A particle in a wavy disc with the harmonics 1, 4 and 5

A hard wall follows (1.25ρ cos t, ρ sin t), with ρ = 1 + 0.15 cos t + 0.05 cos 4t − 0.05 cos 5t. Bound the lowest eigenvalue λ of the continuum −∇² inside.

Bounds, including those on the sums u and v, are rounded outwards (lower ones down, upper ones up). Percentages come from the printed bounds.

The area is 1.2671875π, so Faber–Krahn gives λ ≥ 4.563. In polar coordinates, these two sums solve −∇²ψ = k²ψ exactly, for k = 2.15 and 2.21:

u = J₀(2.15r) + 0.33 J₁(2.15r) cos θ + 0.27 J₂(2.15r) cos 2θ + 0.2 J₃(2.15r) cos 3θ + 1.2 J₄(2.15r) cos 4θ − 4.8 J₅(2.15r) cos 5θ + 4.8 J₆(2.15r) cos 6θ
v = J₀(2.21r) + 0.41 J₁(2.21r) cos θ + 0.27 J₂(2.21r) cos 2θ + 0.18 J₃(2.21r) cos 3θ + 1.1 J₄(2.21r) cos 4θ − 4.1 J₅(2.21r) cos 5θ + 3.6 J₆(2.21r) cos 6θ

Along the part of the wall that symmetry doesn't repeat, with each term rounded to three decimals and left out if that gives zero:

t | r, θ | u on the wall | v on the wall
0° | 1.438, 0.0° | −0.289 + 0.101 + 0.131 + 0.065 + 0.173 − 0.234 + 0.064 = 0.011 | −0.314 + 0.111 + 0.131 + 0.061 + 0.172 − 0.224 + 0.056 = −0.007
15° | 1.429, 12.1° | −0.283 + 0.101 + 0.120 + 0.052 + 0.113 − 0.112 + 0.019 = 0.010 | −0.309 + 0.112 + 0.119 + 0.049 + 0.112 − 0.107 + 0.016 = −0.008
30° | 1.369, 24.8° | −0.240 + 0.108 + 0.085 + 0.016 − 0.024 + 0.106 − 0.042 = 0.009 | −0.269 + 0.123 + 0.085 + 0.015 − 0.024 + 0.102 − 0.037 = −0.005
45° | 1.235, 38.7° | −0.123 + 0.117 + 0.028 − 0.022 − 0.098 + 0.119 − 0.017 = 0.004 | −0.156 + 0.138 + 0.028 − 0.020 − 0.098 + 0.115 − 0.015 = −0.008
60° | 1.095, 54.2° | 0.027 + 0.102 − 0.036 − 0.036 − 0.058 − 0.001 + 0.012 = 0.010 | −0.007 + 0.124 − 0.037 − 0.035 − 0.058 − 0.001 + 0.010 = −0.004
75° | 1.034, 71.5° | 0.097 + 0.058 − 0.086 − 0.027 + 0.016 − 0.055 + 0.004 = 0.007 | 0.063 + 0.071 − 0.089 − 0.026 + 0.016 − 0.053 + 0.003 = −0.015
90° | 1.050, 90.0° | 0.079 − 0.110 + 0.063 − 0.011 = 0.021 | 0.045 − 0.113 + 0.063 − 0.010 = −0.015
105° | 1.054, 108.5° | 0.074 − 0.057 − 0.088 + 0.029 + 0.017 + 0.060 + 0.004 = 0.039 | 0.040 − 0.070 − 0.090 + 0.027 + 0.018 + 0.058 + 0.004 = −0.013
120° | 0.988, 125.8° | 0.153 − 0.109 − 0.032 + 0.028 − 0.040 + 0.001 + 0.007 = 0.008 | 0.120 − 0.134 − 0.033 + 0.027 − 0.041 + 0.001 + 0.006 = −0.054
135° | 0.915, 141.3° | 0.243 − 0.149 + 0.020 + 0.011 − 0.035 − 0.030 − 0.003 = 0.057 | 0.211 − 0.184 + 0.021 + 0.010 − 0.035 − 0.030 − 0.003 = −0.010
150° | 0.956, 155.2° | 0.192 − 0.172 + 0.064 − 0.007 − 0.007 − 0.021 − 0.006 = 0.043 | 0.159 − 0.211 + 0.066 − 0.007 − 0.007 − 0.021 − 0.005 = −0.026
165° | 1.103, 167.9° | 0.018 − 0.170 + 0.105 − 0.031 + 0.049 + 0.036 + 0.005 = 0.012 | −0.017 − 0.205 + 0.108 − 0.030 + 0.049 + 0.035 + 0.004 = −0.056
180° | 1.188, 180.0° | −0.074 − 0.160 + 0.122 − 0.045 + 0.095 + 0.103 + 0.023 = 0.064 | −0.108 − 0.190 + 0.125 − 0.043 + 0.095 + 0.099 + 0.020 = −0.002

A fine grid with a bound on the second derivative proves u ≥ 0.0040 and v ≤ −0.0012 on the whole wall. As v(0) = 1, a nodal domain of v lies inside, so λ ≤ 2.21² = 4.8841. If u were negative somewhere inside, that nodal domain would have the level 2.15², and so by Faber–Krahn an area of at least 1.251π. For r ≤ 0.15, |Jₘ(x)| ≤ (x/2)ᵐ/m! gives u ≥ J₀(0.3225) − 0.057 > 0. The remaining area 1.2446875π is too small. So u is positive, and by Barta λ ≥ 2.15² = 4.6225. Linear programs for the coefficients, which must leave a margin for the gaps in the grid, give:

highest order | lower | upper | gap/upper | time
0 | 2.79 | 6.96 | 60% | 0.3 s
1 | 3.32 | 5.79 | 43% | 0.4 s
2 | 4.12 | 5.41 | 24% | 0.5 s
4 | 4.22 | 5.19 | 19% | 0.6 s
7 | 4.66 | 4.86 | 4.1% | 0.7 s
11 | 4.725 | 4.801 | 1.6% | 1.0 s
17 | 4.744 | 4.783 | 0.82% | 1.5 s

The best lower bound, 4.744, beats Faber–Krahn by 4.0%.